Handy–Bessis bounds for the potential −3/r + 6r² + r⁴ (three dimensions, ℓ = 2)

A particle in three dimensions has H = p² + V(r), with V = −3/r + 6r² + r⁴ and ħ = 2m = 1. Its angular momentum is ℓ = 2. Bound the lowest level of this sector, E₀.

Bounds, including derived ones, are rounded outwards (lower ones down, upper ones up). Widths come from the printed numbers.

The reduced radial function u obeys −u″ + Uu = Eu, with U = 6r⁻² − 3r⁻¹ + 6r² + r⁴, and vanishes at the origin like r³. The lowest state has no node, so μₜ = ∫rᵗ Gu dr, with G = r³, are the moments of a positive measure. For a test function Gh, (H − E)Gh = GR with
  R = −h″ − 6r⁻¹h′ + (r⁴ + 6r² − 3r⁻¹ − E)h.
At E = E₀, ∫GRu dr = 0. Taking h = rᵗ gives
  μₜ₊₄ + 6μₜ₊₂ − Eμₜ − 3μₜ₋₁ − t(t + 5)μₜ₋₂ = 0
With μ₀ = 1, in terms of E, μ₁, μ₋₁, μ₂ and μ₃,
  μ₄ = E + 3μ₋₁ − 6μ₂
  μ₅ = 3 + Eμ₁ + 6μ₋₁ − 6μ₃
  μ₆ = 14 − 6E + 3μ₁ − 18μ₋₁ + 36μ₂ + Eμ₂
  μ₇ = −18 + 24μ₁ − 6Eμ₁ − 36μ₋₁ + 3μ₂ + 36μ₃ + Eμ₃

Their Hankel matrix must be positive, also when weighted by r⁻¹. For instance,
  μ₂μ₄ − μ₃² = Eμ₂ − 6μ₂² + 3μ₂μ₋₁ − μ₃² ≥ 0
  μ₃μ₅ − μ₄² = −E² + 12Eμ₂ + 3μ₃ − 6Eμ₋₁ + Eμ₁μ₃ − 36μ₂² + 36μ₂μ₋₁ − 6μ₃² + 6μ₃μ₋₁ − 9μ₋₁² ≥ 0
Where that fails, some h has R > 0, which the integral above forbids at E₀. At E = 15,
  h = r⁴ − 9r³ + 30.3r² − 45.2r + 25.33
  h′ = 4r³ − 27r² + 60.6r − 45.2
  h″ = 12r² − 54r + 60.6
  R = r⁸ − 9r⁷ + 36.3r⁶ − 99.2r⁵ + 192.13r⁴ − 139.2r³ − 311.52r² + 803.1r − 668.55 + 195.21r⁻¹
R is positive for r > 0, with minimum 0.087 at r ≈ 1.61. As h > 0 too, the local energy E + R/h exceeds E, and E₀ > 15 (Barta).
At E = 16.26,
  h = r⁶ − 10r⁵ + 39.9r⁴ − 78.2r³ + 71.35r² − 15.6r − 10.98
  h′ = 6r⁵ − 50r⁴ + 159.6r³ − 234.6r² + 142.7r − 15.6
  h″ = 30r⁴ − 200r³ + 478.8r² − 469.2r + 142.7
  R = r¹⁰ − 10r⁹ + 45.9r⁸ − 138.2r⁷ + 294.49r⁶ − 325.2r⁵ − 267.654r⁴ + 1558.232r³ − 2427.831r² + 1916.406r − 773.5652 + 126.54r⁻¹
R is positive for r > 0, with minimum 0.014 at r ≈ 1.19. Here h changes sign at r ≈ 1.91. Kept only where h < 0, so that hR < 0, the test function is a trial state of energy below E, so E₀ < 16.26.
The table has the best bounds found as more moments are used, each with an exactly checked h. Diagonalization guides the search for E. The interval's width is relative to the first excitation energy in this sector, E₁ − E₀ ≈ 13.0.

moments up to | matrix size | E₀ | width | seconds
r⁴ | 3 | none | — | 0.01
r⁶ | 4 | ≥ 11.8 | — | 0.02
r⁸ | 5 | [15.2, 23.2] | 0.62 | 0.03
r¹⁰ | 6 | [15.4, 16.21] | 0.062 | 0.03
r¹² | 7 | [16.018, 16.19] | 0.013 | 0.04
r¹⁴ | 8 | [16.056, 16.081] | 0.0019 | 0.05
r¹⁶ | 9 | [16.0656, 16.0684] | 2.2×10⁻⁴ | 0.06
r²⁰ | 11 | [16.06735, 16.067420] | 5.4×10⁻⁶ | 0.1
r²⁴ | 13 | [16.0674099, 16.0674114] | 1.2×10⁻⁷ | 0.1

With moments up to r¹⁰: without the matrix weighted by r⁻¹, only E₀ ≥ 9.3 is found. Any positive factor may multiply both the measure and the test function, which changes the recursion. With moments up to r¹⁰, and factors scaled to the diagonalized state's size:

factor | E₀ | width
exp(−1.4r) | [15.98, 16.44] | 0.035
exp(−4r) | [15.93, 16.20] | 0.021
exp(−10r) | [14.9, 19.8] | 0.38
exp(−0.7r²) | [16.0642, 16.101] | 0.0028
exp(−2r²) | [16.0631, 16.0715] | 6.5×10⁻⁴
exp(−4r²) | [−523.1, 18.0] | 42

With the factor exp(−2r²),
  R = −h″ + (8r − 6r⁻¹)h′ + (r⁴ − 10r² + 28 − 3r⁻¹ − E)h
  μₜ₊₄ − 10μₜ₊₂ + [4(2t + 7) − E]μₜ − 3μₜ₋₁ − t(t + 5)μₜ₋₂ = 0
At E = 16.05,
  h = r⁴ − 1.75r³ + 5.2r² − 3r + 5.94
  h′ = 4r³ − 5.25r² + 10.4r − 3
  h″ = 12r² − 10.5r + 10.4
  R = r⁸ − 1.75r⁷ − 4.8r⁶ + 14.5r⁵ − 2.11r⁴ − 35.9125r³ + 55.19r² − 33.45r + 7.183 + 0.18r⁻¹
R is positive for r > 0, with minimum 0.010 at r ≈ 1.23. Also h > 0, so E₀ > 16.05.
At E = 16.3,
  h = r⁴ − 4.5r³ + 4r² − 2.5r − 2.9
  h′ = 4r³ − 13.5r² + 8r − 2.5
  h″ = 12r² − 27r + 8
  R = r⁸ − 4.5r⁷ − 6r⁶ + 42.5r⁵ + 0.8r⁴ − 138.65r³ + 117.3r² + 46.75r − 82.43 + 23.7r⁻¹
R is positive for r > 0, with minimum 0.28 at r ≈ 1.13. Here h changes sign at r ≈ 3.65, so E₀ < 16.3.

moments up to | E₀ with this factor | width | seconds
r⁴ | none | — | 0.01
r⁶ | [15.1, 18.2] | 0.24 | 0.02
r⁸ | [16.052, 16.23] | 0.014 | 0.03
r¹⁰ | [16.0631, 16.0715] | 6.5×10⁻⁴ | 0.03
r¹² | [16.06692, 16.067441] | 4.0×10⁻⁵ | 0.04
r¹⁴ | [16.067402, 16.067438] | 2.8×10⁻⁶ | 0.05
r¹⁶ | [16.0674105, 16.0674130] | 1.9×10⁻⁷ | 0.06

Together, these bounds put E₀ in [16.0674105, 16.0674114].

Perturbation theory about the Coulomb potential −24/r, whose lowest state is r³ exp(−4r), multiplies that state by 1 + h₁ + h₂ + …, with
  h₁ = (8960r − 1185r² − 790r³ − 100r⁴ − 64r⁵)/2560
Its partial sums, of the terms as rounded, compare with the best bounds on E₀ as follows.

order | energy term | sum | (sum − nearer bound)/(E₁ − E₀)
0 and 1 | 4731/256 ≈ 18.48 | 18.48 | 0.19
2 | ≈ −4.41 | 14.07 | −0.15
3 | ≈ 4.87 | 18.94 | 0.22
4 | ≈ −22.98 | −4.04 | −1.5
5 | ≈ 328.95 | 324.91 | 24

Let E* be the lowest level for ℓ = 3. With test functions r⁴ exp(−2r²) h,
  R = −h″ + (8r − 8r⁻¹)h′ + (r⁴ − 10r² + 36 − 3r⁻¹ − E)h
  μₜ₊₄ − 10μₜ₊₂ + [4(2t + 9) − E]μₜ − 3μₜ₋₁ − t(t + 7)μₜ₋₂ = 0
  μ₄ = −36 + E + 3μ₋₁ + 10μ₂
  μ₅ = 3 − 44μ₁ + Eμ₁ + 8μ₋₁ + 10μ₃
  μ₆ = −342 + 10E + 3μ₁ + 30μ₋₁ + 48μ₂ + Eμ₂
At E = 21.7,
  h = r² − 1.3r + 1.25
  h′ = 2r − 1.3
  h″ = 2
  R = r⁶ − 1.3r⁵ − 8.75r⁴ + 13r³ + 17.8r² − 31.99r + 3.775 + 6.65r⁻¹
R is positive for r > 0, with minimum 0.18 at r ≈ 0.983. Also h > 0, so E* > 21.7.
At E = 22.7,
  h = r⁴ − 5r³ + 7r² − 5.4r − 0.4
  h′ = 4r³ − 15r² + 14r − 5.4
  h″ = 12r² − 30r + 14
  R = r⁸ − 5r⁷ − 3r⁶ + 44.6r⁵ − 25.1r⁴ − 135.5r³ + 180.1r² + 13.98r − 115.12 + 44.4r⁻¹
R is positive for r > 0, with minimum 0.093 at r ≈ 1.31. Here h changes sign at r ≈ 3.43, so E* < 22.7.
Moments up to r¹⁶ put E* in [22.4791716, 22.4791742], and E* − E₀ in [6.4117602, 6.4117637].